Bound states of a waveguide junction with three leads

· · · ↑ · · ·
· · A B · · ↑
· C D E F G H
I J · K · L ·
· ↓ · · · · ·

A to L are unit squares. Each arrow continues its row or column to infinity. With hard walls, bound the eigenvalues λₙ of −∇² below the continuum.

Bounds are rounded outwards (lower ones down, upper ones up). Gaps and binding energies come from the printed numbers.

The leads are 1 wide, so the continuum's edge is π² = 9.869604. Hersch's method gives each shared border its own number p, and adds p∫ψ² over that border to the energy on one side and −p∫ψ² on the other, which changes nothing in total. Each piece then separates into intervals with these Robin coefficients at their ends (∞ at walls), and λ₁ is at least the lowest piece's level. The table gives each interval's two coefficients and its ground state, with rounded constants and coordinates measured within the piece, and adds up the exact levels, each rounded down.

piece | x ends: ground state | y ends: ground state | level ≥
A | (∞, −0.2): sin(1.43x) | (−0.4, ∞): sin(1.26(1−y)) | 2.05 + 1.59 = 3.64
B | (0.2, ∞): sin(1.69(1−x)) | (−0.3, 2.5): sin(0.903(1−y) + 0.35) | 2.85 + 0.81 = 3.66
C | (∞, −1.3): sinh(0.978x) | (1.5, ∞): sin(2.17(1−y)) | −0.96 + 4.72 = 3.76
D | (1.3, −0.4): sin(0.539x + 0.39) | (∞, 0.4): sin(1.79y) | 0.29 + 3.20 = 3.49
E | (0.4, 2.5): sin(1.36(1−x) + 0.50) | (2.5, 0.3): sin(1.31y + 0.48) | 1.84 + 1.72 = 3.56
F | (−2.5, 1.4): cosh(2.51(1−x) + 0.63) | (∞, ∞): sin(πy) | −6.30 + 9.86 = 3.56
G | (−1.4, 1.6): sinh(1.39(1−x) + 1.3) | (2.5, ∞): sin(2.38(1−y)) | −1.93 + 5.66 = 3.73
H | (−1.6, ∞): sinh(1.43(1−x)) | (∞, 2.5): sin(2.38y) | −2.04 + 5.66 = 3.62
I | (∞, −2.5): sinh(2.46x) | (∞, ∞): sin(πy) | −6.08 + 9.86 = 3.78
J | (2.5, ∞): sin(2.38(1−x)) | (2.5, −1.5): sinh(1.46y + 0.67) | 5.66 − 2.13 = 3.53
K | (∞, ∞): sin(πx) | (∞, −2.5): sinh(2.46y) | 9.86 − 6.08 = 3.78
L | (∞, ∞): sin(πx) | (∞, −2.5): sinh(2.46y) | 9.86 − 6.08 = 3.78

The leads at B, H and J, with p = −2.5, have π² − 2.5² ≥ 3.61. So λ₁ ≥ 3.49.

Cutting off a lead 1.5 widths down with a Robin wall of coefficient κ leaves a tail that costs at least its threshold minus κ². So λₙ is at least the smaller of that and the cut region's n-th level, which finite elements bound by Lehmann–Goerisch. The same functions, with tails that decay at the rate κ, give upper bounds. Binding is the edge minus the upper bound.

n | κ | lower | upper | binding/edge | gap/binding
1 | 2.419 | 4.01396 | 4.01400 | 59.3% | 0.00068%
2 | 1.511 | 7.58456 | 7.58504 | 23.1% | 0.021%
3 | 1.468 | 7.71057 | 7.71117 | 21.9% | 0.028%
4 | 1.186 | 8.46037 | 8.46091 | 14.3% | 0.038%
5 | 0.7945 | 9.23783 | 9.23815 | 6.40% | 0.051%

Neumann cuts at the arrows' tails leave level 6 at or above 10.26, so exactly five levels lie below the edge. The maps give the trial probabilities in percent (uncertified), with the sign of ψ, or ± where both signs matter.

n = 1, with 1% in the leads:
 ·  · 18 23  ·  ·  ·
 ·  1 23 32  1 <1 <1
<1 <1  ·  1  · <1  ·

n = 2, with 5% in the leads:
  ·   ·  +1  <1   ·   ·   ·
  · +16  +6  −6  −5 −15  −5
 +6 +31   ·  −1   ·  −3   ·

n = 3, with 6% in the leads:
  ·   ·  −1  −2   ·   ·   ·
  ·  +7  +1  <1  +5 +37 +14
 +3 +17   ·  <1   ·  +7   ·

n = 4, with 5% in the leads (rounding makes the sum 102%):
  ·   · −15 −10   ·   ·   ·
  ·  <1  ±4 +38  +8  −4  −4
 +1  +4   ·  +8   ·  −1   ·

n = 5, with 21% in the leads:
  ·   ·  ±3 −26   ·   ·   ·
  ·  +7 +27  ±3  <1  <1  <1
 −3 −10   ·  <1   ·  <1   ·